Closed-walk bounds for the Γ-matrix Kitaev model on the martini lattice with centred triangles, K = (1, 1, 1)

Spins 3/2, each with five anticommuting Hermitian matrices Γ that square to 1, sit on the infinite martini lattice with centred triangles. Its 2D cell has five sites (A1 to A3, B, C), and B(0,−1) is B shifted by (0,−1) cells. Each cell's nine bonds form three symmetry classes:
class 1, K₁ = 1: A1–A2, A1–A3, A2–A3 (making triangles)
class 2, K₂ = 1: A1–B(0,−1), A2–B, A3–B(−1,0) (making three-arm stars)
class 3, K₃ = 1: A1–C, A2–C, A3–C (spokes, making three-arm stars)
A site uses a different Γ for each of its bonds in H = Σ K ΓᵢΓⱼ. Bound the ground-state energy per site, e, without assuming a flux sector.

Bounds are rounded outwards (lower ones down, upper ones up). Gaps come from the printed bounds.

Kitaev's mapping turns H into free Majorana fermions with conserved bond signs uᵢⱼ = −uⱼᵢ = ±1. For the best signs, e = −⟨|ε|⟩/2, averaged over the eigenvalues ε of Mᵢⱼ = iKuᵢⱼ. Row sums show |ε| ≤ 4. The moments μₙ = ⟨εⁿ⟩ count closed walks, and odd loops cancel against their reverses. Let w₁ be the mean product of iu around these loops, from −1 (π flux) to 1:
w₁: A1–A2–A3–C, three squares a cell
With ΣK² = 4 at A1, 3 at B and 3 at C,
  μ₂ = 18/5
  μ₄ = 114/5 + (24/5)w₁
  μ₆ = 828/5 + (324/5)w₁
  μ₈ = 6402/5 + 672w₁

Cauchy–Schwarz gives e ≥ −√μ₂/2 ≥ −0.9487. An even polynomial that touches t = |ε| from above at 1 and 5/2 uses more:
  1475 + 2211t² − 272t⁴ + 16t⁶ − 3430t = (t − 1)²(2t − 5)²(59 + 28t + 4t²) ≥ 0.
Averaging gives 3430⟨|ε|⟩ ≤ 29413/5 − (1344/5)w₁, which is at most 30757/5, at w₁ = −1. So e ≥ −30757/34300 > −0.8968.

For a trial sector, take u = 1 along each bond as listed, but −1 on A2–C, A1(0,1)–A2(0,1) and A2(0,1)–A3(0,1), repeated by (1,0) and (1,−2). Then w₁ = −1, and this sector has μ₄ = 18 and μ₆ = 504/5. Hölder's inequality gives e ≤ −√(μ₂³/μ₄)/2 ≤ −0.8049, and polynomials under |ε| of degree 8, 12, 16 and 60 give −0.8473, −0.8539, −0.8671 and −0.8721. An uncertified band sum is −0.8722.

Any even polynomial above |ε| on [0, 4] bounds e from below once every loop is given its worst flux. A linear program picks one of each degree, and Sturm's theorem checks it. The last two columns describe the uncertified optimum, and like the gap they use the loop relations.
degree | loop types | e ≥ | with loop relations | relative gap to −0.8721 | touches at t | w₁
2 | 0 | −0.9487 | −0.9487 | 8.8% | 1.9 | –
4 | 1 | −0.9287 | −0.9287 | 6.5% | 1.8, 4.0 | −1
6 | 1 | −0.8949 | −0.8949 | 2.6% | 1.2, 2.4 | −1
8 | 1 | −0.8916 | −0.8916 | 2.2% | 1.1, 2.4, 4.0 | −1
10 | 3 | −0.8816 | −0.8765 | 0.50% | 0.5, 1.9, 2.6 | −1.00
12 | 17 | −0.8816 | −0.8755 | 0.39% | 0.5, 1.9, 2.6, 4.0 | −1
14 | 25 | −0.8816 | −0.8728 | 0.080% | 0.4, 1.7, 2.3, 2.6 | −1.00
16 | 46 | −0.8816 | −0.8727 | 0.069% | 0.4, 1.7, 2.2, 2.6 | −1
18 | 213 | −0.8816 | −0.8726 | 0.057% | 0.4, 1.7, 2.1, 2.4, 2.6 | −1
The 9423 loop relations at degree 18 are among the linear inequalities that follow when two loops' signs fix that of a third.

The best lower bound is the table's entry for degree 18 with loop relations, from a separate polynomial that isn't printed. So −0.8726 ≤ e ≤ −0.8721. At degree 18 with the loop relations, w₁ ≥ −0.98 would force e ≥ −0.8720, so over 99% of those squares have π flux.